GeH₃ torsion in germanol: the A–E splitting

The GeH₃ group of germanol (SMILES [OH][GeH3]) turns about its Ge–O bond. In cm⁻¹, on 2π-periodic functions,

H = −25.6 d²/dφ² + V, V = 153(1 − cos 3φ)/2 − (1 − cos 6φ)/2.

V was fitted to MP2/def2-TZVPP energies along a relaxed scan, and F = 25.6 comes from the reduced moment of inertia; the rounded numbers define H.

H mixes the waves exp(imφ) only within a class of m modulo 3. Let E_A and E_E be the lowest levels for m ≡ 0 and m ≡ 1, and bound δ = E_E − E_A. All claims are about this model, not about experiment.

Bounds, including derived ones and any figure marked "at least", are rounded outwards (lower ones down, upper ones up). Widths and ratios come from the printed numbers.

With c = cos 3φ, V = 75.5 − 76.5c + c² ≥ 0. The positive function exp(bc) has local energy Hψ/ψ = V + 230.4(bc − b²(1 − c²)). At b = 0.27 that is 58.70384 − 14.292c + 17.79616c², least at c = 0.402, so by Barta's inequality both levels are at least 55.83.

In plane waves the diagonal is 25.6m² + 76, and m is coupled to m ± 3 by −38.25 and to m ± 6 by 0.25. For E_E keep the 3 waves m = −2, 1, 4, whose diagonal entries are 178.4, 101.6, 485.6. The lowest eigenvector of this block is about (0.370, 0.925, 0.088), and gives E_E ≤ 82.700.

Since V ≥ 0 and E_E ≤ 82.7, on the omitted waves H − E_E is at least the diagonal matrix 25.6m² − 82.7, which is 557.3 at m = −5, 1171.7 at m = 7, 1555.7 at m = −8 and 2477.3 at m = 10, and larger beyond. Eliminating them (a Schur complement) therefore takes at most Σₘ H_am H_mb/(25.6m² − 82.7) from the block, as a matrix in a and b. The corners lose 38.25²/557.3 + 0.25²/1555.7 = 2.6253 at m = −2 and 38.25²/1171.7 + 0.25²/2477.3 = 1.2487 at m = 4; the off-diagonal entries beside them lose −0.0172 and −0.00816, and the diagonal loses 0.000165 at m = 1. With 82.337 subtracted from its diagonal, the lowered block has the positive pivots 93.44, 3.619, 0.041. So E_E ≥ 82.337.

Keeping more waves of least |m| in each class gives:

waves | E_A | E_E | δ | width/final δ | time
1 | [57, 76] | [−1994, 102] | [−2070, 45] | 110 | 2 ms
3 | [63.8691, 63.9438] | [82.337, 82.700] | [18.39, 18.84] | 0.024 | 8 ms
5 | [63.87518, 63.87523] | [82.38087, 82.38125] | [18.50564, 18.50607] | 2.3×10⁻⁵ | 20 ms

Barta's bound misses E_A by 8.0, or 0.43 times δ, and the Schur bound overtakes it with 1 wave. The two levels' brackets separate with 3 waves. For germanol the splitting is 554.78 to 554.80 GHz, 0.723 of the free rotor's value 25.6 cm⁻¹.

Changing one thing at a time:

change | waves | E_A | δ | lower end/18.50564
GeD₃ (F = 24.1) | 5 | [63.189, 63.191] | [16.83, 16.84] | 0.909
GeT₃ (F = 23.6) | 5 | [62.944, 62.945] | [16.27, 16.28] | 0.879
cos 6φ term dropped | 5 | [64.357, 64.358] | [18.4955, 18.4961] | 0.999
coefficient 153 lowered to 130 | 5 | [55.642, 55.643] | [20.03, 20.04] | 1.08
coefficient 153 raised to 180 | 5 | [72.978, 72.979] | [16.74, 16.75] | 0.905

Second-order perturbation theory in the coupling 38.25 gives 25.6 − (38.25²/25.6)(1/3 + 1/15 − 2/9) = 15.44 without the term in cos 6φ, which is too low by at least 3.0.

Gaps and ratios use the printed bounds unless stated. Intermediate decimals and uncertified values are each rounded from full precision. The final splitting is the row with 5 waves.